Supersymmetric fermions on a graph of seven sites and ten bonds

Spinless fermions may not occupy both ends of a bond, and the bonds are 1–2, 1–3, 2–4, 2–5, 3–4, 3–6, 3–7, 4–5, 5–6, 5–7. Pᵢ projects on the states with all neighbours of i empty, and H = Σᵢ λᵢ²Pᵢ + Σ λᵢλⱼ(Pᵢc†ᵢcⱼPⱼ + h.c.), the second sum over bonds. Find the lowest eigenvalue E₀, and the particle numbers N at which it occurs, for
  (a) λ = (1, 1, 2, 3, 3, 1, 2)
  (b) λ = (1, 2, 3, 3, 3, 1, 1)
  (c) λ = (1, 2, 3, 2, 2, 1, 1)

(a) Q = Σ λᵢcᵢPᵢ has Q² = 0 and QQ† + Q†Q = H. So H ≥ 0, and Q pairs every state of positive energy with one of the other parity. Counting configurations by N gives Witten's index 1 − 7 + 11 − 5 + 1 = 1, so E₀ = 0. With kets listing the occupied sites, created in ascending order, Q|i⟩ = λᵢ|∅⟩ and
  Q|14⟩ = −3|1⟩ + |4⟩; Q|15⟩ = −3|1⟩ + |5⟩; Q|16⟩ = −|1⟩ + |6⟩; Q|17⟩ = −2|1⟩ + |7⟩; Q|23⟩ = −2|2⟩ + |3⟩; Q|26⟩ = −|2⟩ + |6⟩; Q|27⟩ = −2|2⟩ + |7⟩; Q|35⟩ = −3|3⟩ + 2|5⟩; Q|46⟩ = −|4⟩ + 3|6⟩; Q|47⟩ = −2|4⟩ + 3|7⟩; Q|67⟩ = −2|6⟩ + |7⟩
  Q|146⟩ = |14⟩ − 3|16⟩ + |46⟩; Q|147⟩ = 2|14⟩ − 3|17⟩ + |47⟩; Q|167⟩ = 2|16⟩ − |17⟩ + |67⟩; Q|267⟩ = 2|26⟩ − |27⟩ + |67⟩; Q|467⟩ = 2|46⟩ − |47⟩ + 3|67⟩
  Q|1467⟩ = −2|146⟩ + |147⟩ − 3|167⟩ + |467⟩
On N = 1 to 4, Q has the ranks 1, 6, 4, 1, whatever the λ, as rescaling each ket by the product of its λᵢ shows. A sector has as many zero-energy states as configurations, minus the ranks of Q into it and out of it. At N = 2 the number of zero-energy states is 11 − 6 − 4 = 1, namely 30|14⟩ − 50|15⟩ + 12|16⟩ + 24|17⟩ + 75|23⟩ − 30|26⟩ − 60|27⟩ + 25|35⟩ + 6|46⟩ + 12|47⟩. On that state Q gives the coefficients −90 + 150 − 12 − 48 on |1⟩, −150 + 30 + 120 on |2⟩, 75 − 75 on |3⟩, 30 − 6 − 24 on |4⟩, −50 + 50 on |5⟩, 12 − 30 + 18 on |6⟩, 24 − 60 + 36 on |7⟩, and Q† gives 30 − 36 + 6 on |146⟩, 60 − 72 + 12 on |147⟩, 24 − 24 on |167⟩, −60 + 60 on |267⟩, 12 − 12 on |467⟩. All these sums vanish. So E₀ = 0, and it occurs only at N = 2.

(b) Now
  Q|14⟩ = −3|1⟩ + |4⟩; Q|15⟩ = −3|1⟩ + |5⟩; Q|16⟩ = −|1⟩ + |6⟩; Q|17⟩ = −|1⟩ + |7⟩; Q|23⟩ = −3|2⟩ + 2|3⟩; Q|26⟩ = −|2⟩ + 2|6⟩; Q|27⟩ = −|2⟩ + 2|7⟩; Q|35⟩ = −3|3⟩ + 3|5⟩; Q|46⟩ = −|4⟩ + 3|6⟩; Q|47⟩ = −|4⟩ + 3|7⟩; Q|67⟩ = −|6⟩ + |7⟩
  Q|146⟩ = |14⟩ − 3|16⟩ + |46⟩; Q|147⟩ = |14⟩ − 3|17⟩ + |47⟩; Q|167⟩ = |16⟩ − |17⟩ + |67⟩; Q|267⟩ = |26⟩ − |27⟩ + 2|67⟩; Q|467⟩ = |46⟩ − |47⟩ + 3|67⟩
  Q|1467⟩ = −|146⟩ + |147⟩ − 3|167⟩ + |467⟩
On N = 1 to 4, Q has the ranks 1, 6, 4, 1. At N = 2 the number of zero-energy states is 11 − 6 − 4 = 1, namely 18|14⟩ − 24|15⟩ + 9|16⟩ + 9|17⟩ + 12|23⟩ − 18|26⟩ − 18|27⟩ + 8|35⟩ + 9|46⟩ + 9|47⟩. On that state Q gives the coefficients −54 + 72 − 9 − 9 on |1⟩, −36 + 18 + 18 on |2⟩, 24 − 24 on |3⟩, 18 − 9 − 9 on |4⟩, −24 + 24 on |5⟩, 9 − 36 + 27 on |6⟩, 9 − 36 + 27 on |7⟩, and Q† gives 18 − 27 + 9 on |146⟩, 18 − 27 + 9 on |147⟩, 9 − 9 on |167⟩, −18 + 18 on |267⟩, 9 − 9 on |467⟩. All these sums vanish. So E₀ = 0, and it occurs only at N = 2.

(c) Now
  Q|14⟩ = −2|1⟩ + |4⟩; Q|15⟩ = −2|1⟩ + |5⟩; Q|16⟩ = −|1⟩ + |6⟩; Q|17⟩ = −|1⟩ + |7⟩; Q|23⟩ = −3|2⟩ + 2|3⟩; Q|26⟩ = −|2⟩ + 2|6⟩; Q|27⟩ = −|2⟩ + 2|7⟩; Q|35⟩ = −2|3⟩ + 3|5⟩; Q|46⟩ = −|4⟩ + 2|6⟩; Q|47⟩ = −|4⟩ + 2|7⟩; Q|67⟩ = −|6⟩ + |7⟩
  Q|146⟩ = |14⟩ − 2|16⟩ + |46⟩; Q|147⟩ = |14⟩ − 2|17⟩ + |47⟩; Q|167⟩ = |16⟩ − |17⟩ + |67⟩; Q|267⟩ = |26⟩ − |27⟩ + 2|67⟩; Q|467⟩ = |46⟩ − |47⟩ + 2|67⟩
  Q|1467⟩ = −|146⟩ + |147⟩ − 2|167⟩ + |467⟩
On N = 1 to 4, Q has the ranks 1, 6, 4, 1. At N = 2 the number of zero-energy states is 11 − 6 − 4 = 1, namely 24|14⟩ − 42|15⟩ + 18|16⟩ + 18|17⟩ + 14|23⟩ − 21|26⟩ − 21|27⟩ + 14|35⟩ + 12|46⟩ + 12|47⟩. On that state Q gives the coefficients −48 + 84 − 18 − 18 on |1⟩, −42 + 21 + 21 on |2⟩, 28 − 28 on |3⟩, 24 − 12 − 12 on |4⟩, −42 + 42 on |5⟩, 18 − 42 + 24 on |6⟩, 18 − 42 + 24 on |7⟩, and Q† gives 24 − 36 + 12 on |146⟩, 24 − 36 + 12 on |147⟩, 18 − 18 on |167⟩, −21 + 21 on |267⟩, 12 − 12 on |467⟩. All these sums vanish. So E₀ = 0, and it occurs only at N = 2.